Ising chain, with J₁, J₂, J₃, K, L and h

An infinite chain has spins σ = ±1. The energy is the sum over i of w = J₁σᵢ₋₁σᵢ + J₂σᵢ₋₂σᵢ + J₃σᵢ₋₃σᵢ + Kσᵢ₋₂σᵢ₋₁σᵢ + Lσᵢ₋₃σᵢ₋₁σᵢ − hσᵢ. Bound the least energy per site, E₀, over all sequences, for (J₁, J₂, J₃, K, L, h) = (1, 6, 2, −2, 1, 8), (1, 2, 8, 4, −6, 11) and (2, 2, 1, 2, 2, 1).

A sequence is a walk v → v′ on 8 states, the last three symbols, and w(x) is the cost of appending x. For any function u, u(v′) − u(v) telescopes, so E₀ ≥ min [w + u(v′) − u(v)] over all steps. Any cycle's mean cost is an upper bound, and the best u reaches the minimum mean cycle.

For (1, 6, 2, −2, 1, 8), no step is cheaper than appending + to −−−, so E₀ ≥ −1 − 6 − 2 − 2 + 1 − 8 = −18. Howard's policy iteration chooses one step p from each state, at first the cheapest. It keeps the best cycle, reroutes the states that miss it, and solves u(v) = w − (cycle mean) + u(v′) along p. The next round takes the steps of least w + u(v′). The table gives each round's p, after rerouting, and its u.

v | w(+) | w(−) | p₁ | u₁ | p₂ | u₂ | p₃ | u₃
+++ | 0 | 0 | + | 0 | − | 6 | − | 0
++− | 0 | 0 | + | −14 | − | 0 | − | −36/5
+−+ | −8 | 8 | + | −14 | + | 10 | + | 2/5
+−− | −16 | 16 | + | −36 | + | −6 | + | −72/5
−++ | −6 | 6 | + | −6 | − | 12 | + | 6/5
−+− | −2 | 2 | + | −16 | − | 2 | − | −26/5
−−+ | −14 | 14 | + | −20 | + | 4 | + | −28/5
−−− | −18 | 18 | + | −38 | + | −8 | + | −82/5

Gaps are relative to the full range of the energy per site, from the minimum to the maximum mean cycle, 126/5.
Round 1: repeating (+) gives E₀ ≤ 0. The worst step, ++− → +−−, gives E₀ ≥ −36 + 14 = −22, a gap of 87%.
Round 2: repeating (−++−) gives E₀ ≤ −6. The worst step, −++ → +++, gives E₀ ≥ −6 + 6 − 12 = −12, a gap of 24%.
Round 3: repeating (−−+++) gives E₀ ≤ −36/5. Take u = u₃. Then no excess Δ = w + u(v′) − u(v) + 36/5 is negative:

v | u | Δ(+) | Δ(−)
+++ | 0 | 36/5 | 0
++− | −36/5 | 74/5 | 0
+−+ | 2/5 | 0 | 48/5
+−− | −72/5 | 0 | 106/5
−++ | 6/5 | 0 | 24/5
−+− | −26/5 | 54/5 | 0
−−+ | −28/5 | 0 | 108/5
−−− | −82/5 | 0 | 126/5

Δ vanishes along +−− → −−+ → −++ → +++ → ++− → +−−, which repeats (+++−−), so E₀ = (J₁ − 3J₂ − 3J₃ + K − 3L − h)/5 = −36/5. No other cycle ties. A cheapest fault, …(+++−−) ++−− (+++−−)…, pays 24/5 on −++ → ++−. Now vary h ≥ 0 alone. As E₀ is concave, certificates at the crossings and limits (not shown) prove the whole table.

a ground state | E₀ | range
(++−−) | −6 | 0 ≤ h ≤ 2
(+++−−) | (−28 − h)/5 | 2 ≤ h ≤ 17
(+) | 8 − h | h ≥ 17

For (1, 2, 8, 4, −6, 11), no step is cheaper than appending + to −+−, so E₀ ≥ −1 + 2 − 8 − 4 − 6 − 11 = −28.

v | w(+) | w(−) | p₁ | u₁ | p₂ | u₂ | p₃ | u₃
+++ | −2 | 2 | + | 0 | − | 6 | − | 0
++− | 0 | 0 | + | −14 | − | −3 | − | −31/3
+−+ | −14 | 14 | + | −16 | − | 0 | + | −10/3
+−− | 4 | −4 | − | −44 | − | −10 | − | −56/3
−++ | −6 | 6 | + | −4 | − | 10 | + | 7/3
−+− | −28 | 28 | + | −42 | + | −21 | + | −23
−−+ | −18 | 18 | + | −20 | − | 4 | + | −22/3
−−− | −24 | 24 | + | −42 | + | −13 | + | −23

Gaps are relative to the full range, 97/3.
Round 1: repeating (+) gives E₀ ≤ −2. The worst step, ++− → +−−, gives E₀ ≥ −44 + 14 = −30, a gap of 87%.
Round 2: repeating (−+) gives E₀ ≤ −7. The worst step, −−+ → −++, gives E₀ ≥ −18 + 10 − 4 = −12, a gap of 15%.
Round 3: repeating (−−−+++) gives E₀ ≤ −25/3. Take u = u₃. Then no excess Δ = w + u(v′) − u(v) + 25/3 is negative:

v | u | Δ(+) | Δ(−)
+++ | 0 | 19/3 | 0
++− | −31/3 | 46/3 | 0
+−+ | −10/3 | 0 | 8/3
+−− | −56/3 | 71/3 | 0
−++ | 7/3 | 0 | 5/3
−+− | −23 | 0 | 122/3
−−+ | −22/3 | 0 | 32/3
−−− | −23 | 0 | 97/3

Δ vanishes along −−− → −−+ → −++ → +++ → ++− → +−− → −−−, which repeats (+++−−−), so E₀ = (J₁ − J₂ − 3J₃)/3 = −25/3. No other cycle ties. A cheapest fault, …(+++−−−) ++−−− (+++−−−)…, pays 5/3 on −++ → ++−. Now vary L alone.

a ground state | E₀ | range
(++−−−+−) | (7L − 4)/7 | L ≤ −67/7
(++−−−) | (3L − 22)/5 | −67/7 ≤ L ≤ −59/9
(+++−−−) | −25/3 | −59/9 ≤ L ≤ 5/3
(+++−) | (−15 − L)/2 | 5/3 ≤ L ≤ 3
(+++−−) | (−36 − 3L)/5 | 3 ≤ L ≤ 81/7
(+++−+−−) | (−18 − 7L)/7 | L ≥ 81/7

For (2, 2, 1, 2, 2, 1), no step is cheaper than appending − to +++, so E₀ ≥ −2 − 2 − 1 − 2 − 2 + 1 = −8.

v | w(+) | w(−) | p₁ | u₁ | p₂ | u₂ | p₃ | u₃
+++ | 8 | −8 | − | −6 | − | 0 | − | 0
++− | −4 | 4 | + | 0 | + | 11/2 | + | 38/7
+−+ | 0 | 0 | + | 2 | + | 7 | − | 48/7
+−− | −4 | 4 | + | −6 | + | −1/2 | + | −2/7
−++ | 2 | −2 | − | 0 | + | 9/2 | + | 32/7
−+− | −2 | 2 | + | 2 | − | 4 | − | 30/7
−−+ | −6 | 6 | + | −4 | + | 1 | + | 8/7
−−− | −2 | 2 | + | −4 | + | 3/2 | + | 12/7

Gaps are relative to the full range, 74/7.
Round 1: repeating (++−) gives E₀ ≤ −2. The worst step, −+− → +−−, gives E₀ ≥ 2 − 6 − 2 = −6, a gap of 38%.
Round 2: repeating (−+++) gives E₀ ≤ −5/2. The worst step, +−+ → −+−, gives E₀ ≥ 4 − 7 = −3, a gap of 4.7%.
Round 3: repeating (−+−−+++) gives E₀ ≤ −18/7. Take u = u₃. Then no excess Δ = w + u(v′) − u(v) + 18/7 is negative:

v | u | Δ(+) | Δ(−)
+++ | 0 | 74/7 | 0
++− | 38/7 | 0 | 6/7
+−+ | 48/7 | 2/7 | 0
+−− | −2/7 | 0 | 60/7
−++ | 32/7 | 0 | 10/7
−+− | 30/7 | 22/7 | 0
−−+ | 8/7 | 0 | 82/7
−−− | 12/7 | 0 | 32/7

Δ vanishes along +−− → −−+ → −++ → +++ → ++− → +−+ → −+− → +−−, which repeats (+++−+−−), so E₀ = (K − J₁ − J₂ − J₃ − 7L − h)/7 = −18/7. No other cycle ties. A cheapest fault, …(+++−+−−) +++−+++−+−− (+++−+−−)…, pays 2/7 on +−+ → −++. Now vary K alone.

a ground state | E₀ | range
(+−−) | (3K − 2)/3 | K ≤ −8/3
(+++−−) | (K − 14)/5 | −8/3 ≤ K ≤ −1
(+++−+−−) | (K − 20)/7 | −1 ≤ K ≤ 19/9
(+++−) | (−3 − K)/2 | 19/9 ≤ K ≤ 3
(++−) | −K | K ≥ 3